Temple and Schur bounds for Fe₃Gd₂ as a ring of 5

Sites 1, 2, 4 are Fe³⁺ (s = 5/2); sites 3, 5 are Gd³⁺ (s = 7/2). H = Σ J Sᵢ·Sⱼ over 5 bonds (model values, cm⁻¹):
J = 50 on 1–2
J = 1 on 1–5, 2–3
J = −1 on 3–4, 4–5
Bound E(S), the lowest energy of total spin S, and find the ground state's spin.

Bounds are rounded outwards (lower ones down, upper ones up), and the squared elements w and the terms of Schur's sum are rounded up. Errors and differences come from the printed numbers.

With S(…) summing spins, H is H₀ = 50 S₁·S₂ − S(3,5)·S₄ plus V = S₁·S₅ + S₂·S₃. If S(1,2), S(3,5) and S(3,4,5) have spins a, b and c, H₀ has Kambe's levels ε = 25 a(a+1) + 0.5 b(b+1) − 0.5 c(c+1) − 433.125. Piece by piece,
  S₁·S₅ ≥ −(5/2)×(7/2 + 1) = −11.25
  S₂·S₃ ≥ −(5/2)×(7/2 + 1) = −11.25
So V ≥ −11.25 − 11.25 = −22.5.

By Weyl, a sector's nth level is at least its nth ε − 22.5; ρ is this bound for n = 2. Its first Kambe state has ⟨H⟩ = η ≥ E, where each bond of V adds J × projection factors × the dot product of the groups it joins. V's squared elements w to other states follow from 6j symbols, and only nonzero ones are listed. Temple gives E ≥ η − Σw/(ρ − η) if η < ρ. The Schur complement gives E ≥ L if L < ρ and Σ w/(ε − 22.5 − L) ≤ η − L.

S = 19/2, 56 multiplets: (a, b, c) = (0, 7, 19/2) at ε = −455, (1, 7, 19/2) at −405, (1, 6, 17/2) at −402.5, (1, 7, 17/2) at −395.5, …
  η = −455 + 0 + 0 = −455, and ρ = −427.5.
  To (1, 6, 17/2) at −402.5: w = (1 + 1)²×245/48 < 20.42
  Temple: E ≥ −455 − 20.42/27.5 ≥ −455.743.
  Schur: L = −455.666 works, as 20.42/30.666 ≤ 0.6659 ≤ 0.666.

S = 17/2, 81 multiplets: (a, b, c) = (0, 6, 17/2) at ε = −452.5, (0, 7, 17/2) at −445.5, (1, 7, 19/2) at −405, (1, 6, 17/2) at −402.5, …
  η = −452.5 + 0 + 0 = −452.5, and ρ = −468.
  To (1, 7, 19/2) at −405: w = (1 + 1)²×1225/216 < 22.69
  To (1, 5, 15/2) at −400: w = (1 + 1)²×245/26 < 37.7
  To (1, 7, 17/2) at −395.5: w = (1 + 1)²×175/816 < 0.8579
  To (1, 7, 15/2) at −387: w = (1 + 1)²×175/47736 < 0.01467
  Temple fails, as η ≥ ρ.
  Schur: L = −468.001 works, as 22.69/40.501 + 37.7/45.501 + 0.8579/50.001 + 0.01467/58.501 ≤ 0.5603 + 0.8286 + 0.0172 + 0.0003 = 1.4064 ≤ 15.501. Only L < ρ stops L from rising, although V doesn't couple the first state to the second.

S = 15/2, 108 multiplets: (a, b, c) = (0, 5, 15/2) at ε = −450, (0, 6, 15/2) at −444, (0, 7, 15/2) at −437, (1, 6, 17/2) at −402.5, …
  η = −450 + 0 + 0 = −450, and ρ = −466.5.
  To (1, 6, 17/2) at −402.5: w = (1 + 1)²×2205/208 < 42.41
  To (1, 4, 13/2) at −397.5: w = (1 + 1)²×2275/176 < 51.71
  To (1, 6, 15/2) at −394: w = (1 + 1)²×245/468 < 2.095
  To (1, 6, 13/2) at −386.5: w = (1 + 1)²×245/20592 < 0.0476
  Temple fails, as η ≥ ρ.
  Schur: L = −466.501 works, as 42.41/41.501 + 51.71/46.501 + 2.095/50.001 + 0.0476/57.501 ≤ 1.022 + 1.1121 + 0.0419 + 0.0009 = 2.1769 ≤ 16.501. Only L < ρ stops L from rising, although V doesn't couple the first state to the second.

S = 13/2, 133 multiplets: (a, b, c) = (0, 4, 13/2) at ε = −447.5, (0, 5, 13/2) at −442.5, (0, 6, 13/2) at −436.5, (0, 7, 13/2) at −429.5, …
  η = −447.5 + 0 + 0 = −447.5, and ρ = −465.
  To (1, 5, 15/2) at −400: w = (1 + 1)²×325/22 < 59.1
  To (1, 3, 11/2) at −395: w = (1 + 1)²×140/9 < 62.23
  To (1, 5, 13/2) at −392.5: w = (1 + 1)²×175/176 < 3.978
  To (1, 5, 11/2) at −386: w = (1 + 1)²×25/792 < 0.1263
  Temple fails, as η ≥ ρ.
  Schur: L = −465.001 works, as 59.1/42.501 + 62.23/47.501 + 3.978/50.001 + 0.1263/56.501 ≤ 1.3906 + 1.3101 + 0.0796 + 0.0023 = 2.7826 ≤ 17.501. Only L < ρ stops L from rising, although V doesn't couple the first state to the second.

Diagonalization certifies −455.36740 ≤ E(19/2) ≤ −455.36739. Errors from that upper end, relative to η − E ≈ −455 + 455.36739 = 0.36739, with Schur and Ritz keeping the lowest Kambe states exactly:
  Weyl: ≥ −477.5 (6024%)
  Temple: ≥ −455.743 (102%)
  1 to 2 states: ≥ −455.666 (81%), ≤ −455 (100%)
  3 states: ≥ −455.36779 (0.11%), ≤ −455.3654 (0.54%)
  5 states: ≥ −455.36775 (0.098%), ≤ −455.3656 (0.49%)
  9 states: ≥ −455.36740 (<0.01%), ≤ −455.36738 (<0.01%)
Second-order perturbation theory, −455 − 20.42/52.5 ≈ −455.389, is too low by 5.9% of η − E.

For other spins Weyl gives E(11/2) ≥ −467.5 from (0, 3, 11/2), E(9/2) ≥ −465 from (0, 2, 9/2), E(7/2) ≥ −462.5 from (0, 1, 7/2), E(5/2) ≥ −460 from (0, 0, 5/2), E(3/2) ≥ −456.5 from (0, 1, 3/2), E(1/2) ≥ −453 from (0, 2, 1/2), and no less for the rest. Schur improves that to E(11/2) ≥ −463.501, E(9/2) ≥ −462.001, E(7/2) ≥ −460.501, E(5/2) ≥ −459.001 and E(3/2) ≥ −454.501. That leaves S = 5/2, 7/2, 9/2, 11/2, 13/2, 15/2, 17/2 and 19/2 open. With every sector diagonalized, E(19/2) ≤ −455.36739 and any other spin has E ≥ −453.7004, so 19/2 is lowest, by at least 1.66699 cm⁻¹.